Model of an ion on its first red and second blue sidebands with a Stark term and a Kerr term: which of two sectors lies lower

A doublet (σz = ±1, σ₊ = σ₋† = |↑⟩⟨↓|) couples to an untruncated oscillator a. In units of a's quantum,
H = a†a + 0.5σz − 0.5σz a†a + 0.25a†²a² + 0.6(aσ₊ + a†σ₋) + 0.3(a†²σ₊ + a²σ₋).
E₁ is the lowest energy among the states that H connects to |0,↓⟩ (no quanta), and E₂ the same for |1,↑⟩. Enclose E₂ − E₁.

Bounds are rounded outwards (lower ones down, upper ones up), and pivots are rounded down. Gaps come from the printed numbers.

First sector. aσ₊ annihilates |0,↓⟩, and a†²σ₊ and a†σ₋ alternately generate |0,↓⟩, |2,↑⟩, |3,↓⟩, |5,↑⟩, |6,↓⟩, …. In this chain d(n) = ⟨n|H|n⟩ and β(n) = ⟨n−1|H|n⟩², counting sites from 0.
|3j,↓⟩: d(2j) = 3j − 0.5 + 0.5(3j) + 0.25(3j)(3j−1) = 2.25j² + 3.75j − 0.5, β(2j) = 0.36(3j).
|3j+2,↑⟩: d(2j+1) = (3j+2) + 0.5 − 0.5(3j+2) + 0.25(3j+2)(3j+1) = 2.25j² + 3.75j + 2, β(2j+1) = 0.09(3j+2)(3j+1).
Thus d = −0.5, 2, 5.5, 8, 16, 18.5, 31, 33.5, … and β = 0, 0.18, 1.08, 1.8, 2.16, 5.04, 3.24, 9.9, ….

Second sector. a²σ₋ annihilates |1,↑⟩, and a†σ₋ and a†²σ₊ alternately generate |1,↑⟩, |2,↓⟩, |4,↑⟩, |5,↓⟩, |7,↑⟩, ….
|3j+1,↑⟩: d(2j) = (3j+1) + 0.5 − 0.5(3j+1) + 0.25(3j+1)(3j) = 2.25j² + 2.25j + 1, β(2j) = 0.09(3j+1)(3j).
|3j+2,↓⟩: d(2j+1) = (3j+2) − 0.5 + 0.5(3j+2) + 0.25(3j+2)(3j+1) = 2.25j² + 6.75j + 3, β(2j+1) = 0.36(3j+2).
Thus d = 1, 3, 5.5, 12, 14.5, 25.5, 28, 43.5, … and β = 0, 0.72, 1.08, 1.8, 3.78, 2.88, 8.1, 3.96, ….

In the first sector, ψ = (50, −9, 2) has Σψ² = 2585 and Σdψ² = −1250 + 162 + 22 = −1066, and the links subtract 2(450√0.18 + 18√1.08) ≥ 419.2, so ⟨H⟩ ≤ (−1066 − 419.2)/2585 ≤ −0.574. For any weight q > 0, a link can lower the energy by at most qψ(n)² + (β/q)ψ(n−1)², by a completed square. So H ≥ diag R, with R(n) = d(n) − q(n) − β(n+1)/q(n+1) and q(0) = 0. In the second sector, q(2j) = 3j+1 and q(2j+1) = 3j+2 give, for n ≥ 1,
R(2j) = 2.25j² + 2.25j + 1 − (3j+1) − 0.36 = 2.25j² − 0.75j − 0.36,
R(2j+1) = 2.25j² + 6.75j + 3 − (3j+2) − 0.09(3j+3) = 2.25j² + 3.48j + 0.73.
Beyond site 3, R(n) ≥ R(4) = 7.14 ≥ x = 0.657, so there the pivots of H − x, eliminated inwards by p(n) = d(n) − x − β(n+1)/p(n+1), are at least q(n). From q(4) = 7, rounding down:
p(3): 11.343 − 3.78/7 → 10.803
p(2): 4.843 − 1.8/10.803 → 4.676
p(1): 2.343 − 1.08/4.676 → 2.112
p(0): 0.343 − 0.72/2.112 → 0.002
All are positive, so E₂ ≥ 0.657 > −0.574 ≥ E₁.

Conversely, for E₂, ψ = (100, −40, 9, −1) has Σψ² = 11682 and Σdψ² = 10000 + 4800 + 445.5 + 12 = 15257.5, and the links subtract 2(4000√0.72 + 360√1.08 + 9√1.8) ≥ 7560, so ⟨H⟩ ≤ (15257.5 − 7560)/11682 ≤ 0.659. For E₁, q(2j) = 1.6(3j) and q(2j+1) = 1.6(3j+2) give
R(2j) = 2.25j² + 3.75j − 0.5 − 1.6(3j) − 0.05625(3j+1) = 2.25j² − 1.21875j − 0.55625,
R(2j+1) = 2.25j² + 3.75j + 2 − 1.6(3j+2) − 0.225 = 2.25j² − 1.05j − 1.425.
Beyond site 3, R(n) ≥ R(5) = 5.475 ≥ x = −0.577, and from q(4) = 9.6:
p(3): 8.577 − 2.16/9.6 → 8.352
p(2): 6.077 − 1.8/8.352 → 5.861
p(1): 2.577 − 1.08/5.861 → 2.392
p(0): 0.077 − 0.18/2.392 → 0.001
Hence 1.231 ≤ E₂ − E₁ ≤ 0.659 + 0.577 = 1.236.

With more digits, and the two gaps' sum relative to the splitting of about 1.23:
last site kept | E₁ | E₂ | both gaps/splitting | decided | time
1 | [−0.5766, −0.5700] | [0.653, 0.689] | 0.035 | yes | 8 ms
2 | [−0.57530, −0.57508] | [0.6574, 0.6599] | 0.0022 | yes | 6 ms
3 | [−0.5752832, −0.5752777] | [0.658794, 0.658849] | 4.9e-5 | yes | 7 ms
So 1.234071 ≤ E₂ − E₁ ≤ 1.234133 from the last row, against 1.5 without the coupling. The last row's upper states have ⟨a†a⟩ ≈ 0.0640 and ⟨σz⟩ ≈ −0.939, against ⟨a†a⟩ ≈ 1.16 and ⟨σz⟩ ≈ 0.723 (uncertified).

With the couplings scaled by λ:
λ | E₂ − E₁
0.25 | [1.48, 1.49]
0.5 | [1.42, 1.43]
0.75 | [1.34, 1.35]
1 | [1.23, 1.24]
1.25 | [1.10, 1.11]
1.5 | [0.952, 0.953]
2 | [0.631, 0.632]